Ground state of 6 particles with the Riesz repulsion 1/r² on an open cylinder

6 identical classical particles lie on the cylinder ρ = 1, 0 ≤ z ≤ 8 (ρ is the distance from the z axis). Each of the 15 pairs adds v = 1/r², with r the straight-line distance. Enclose the lowest energy E₀ over all configurations.

Bounds, including the cost of any other n, are rounded outwards (lower ones down, upper ones up) after allowing for numerical error, which can move even a round value. Gaps come from the printed bounds, and shares of the gap are rounded so that they add up.

The tangent in r² at r = 6.39 gives v ≥ 0.048981 − 0.00059979r² (rounded outwards). All points lie in a ball of squared radius 17, so Σ_pairs r² ≤ 612, and E₀ ≥ 0.367. A regular 6-gon at ρ = 1 has the distances 1, 1.732, 2. Unrounded, they give v = 1.000, 0.3333, 0.2500, so E₀ ≤ 8.76.

The best of 600 numerical descents (point group C2h), with its particles grouped by place on the meridian, and with distances and energies from the unrounded positions:
particles | ρ | z | azimuths φ (°) | nearest r | Σv within
2 | 1 | 0 | 0 186 | 1.997 | 0.25063
1 | 1 | 3.049 | 93 | 2.76 | 0
1 | 1 | 4.951 | 273 | 2.76 | 0
2 | 1 | 8 | 6 180 | 1.997 | 0.25063
Pairs between rows add 0.17552 (1 with 2), 0.07571 (1 with 3), 0.06066 (1 with 4), 0.13124 (2 with 3), 0.07571 (2 with 4), 0.17552 (3 with 4). The total, verified and rounded up, gives E₀ ≤ 1.1957.

Let K(x, x′) = Σ_m K_m(s, s′) cos m(φ − φ′), s being the place on the meridian. If each K_m is a positive semidefinite form in a few functions of s, then Σ_ij K, with i = j included, is a sum of squares. Subtracting it and sharing the one-body terms among the pairs gives E₀ ≥ 15 min [v − 2K(x, x′) + W(x) + W(x′)] with W = −K(x, x)/5. With functions adapted to the trial configuration above, a semidefinite program picks K at sampled positions, and the minimum is then bounded rigorously on small cells that cover all positions. Its dual, the relaxed optimum, is a pair distribution that no configuration need have. The table gives its (uncertified) particle count and mean z in zones cut midway between the rows above. Gaps are relative to 6a|v′(a)| = 3.00, with a = 2.00 the median nearest distance.
functions for m = 0, 1, … | relaxed optimum | lower bound | gap | seconds
4 1 | 2.07 at ≈0, 0.94 at 2.66, 0.93 at 5.36, 2.06 at 8 | 0.890 | 10% | 4.2
5 2 | 1.72 at 0.03, 1.28 at 2.71, 1.28 at 5.29, 1.72 at 7.97 | 1.1187 | 2.6% | 4.1
7 5 1 | 1.81 at ≈0, 1.19 at 2.83, 1.19 at 5.17, 1.81 at 8 | 1.1847 | 0.37% | 5.9
9 7 5 2 | 1.88 at 0.02, 1.14 at 2.94, 1.1 at 5.11, 1.88 at 7.98 | 1.1878 | 0.26% | 6.9
12 11 9 7 4 | 1.92 at ≈0, 1.09 at 2.94, 1.08 at 5.07, 1.91 at 8 | 1.1905 | 0.17% | 9.9

Of the best kernel's gap of 0.0052 (with shares from unrounded values), 73% is the trial's Σ_ij K, led by m = 0 (35%), m = 1 (34%) and m = 2 (3%). Passing from sampled positions to whole cells loses 6%, and the rest is pairs above the minimum.

The number n of particles with 1.5 < z < 6.5 is 2 in the trial and 2.17 in the best kernel's relaxed optimum. Once n is fixed, pairs with two, one or no particles there can have separate minima. For n = 2 a new kernel gives 1 × 0.0433194 + 8 × 0.0814169 + 6 × 0.0825902 ≥ 1.1901. One more kernel is made for n = 0 to 1 together and one for n = 3 to 6 together (30 s in all), and each n takes the best bound from any kernel, the earlier ones included:
n | E, at least
0 | 1.4588
1 | 1.2536
2 | 1.1905
3 | 1.2086
4 | 1.2490
5 to 6 | 1.2817
Every ground state thus has n = 2, and any other n costs at least 0.012 more. In all, 1.1905 ≤ E₀ ≤ 1.1957, a gap of 0.17% against the tangent's 28%.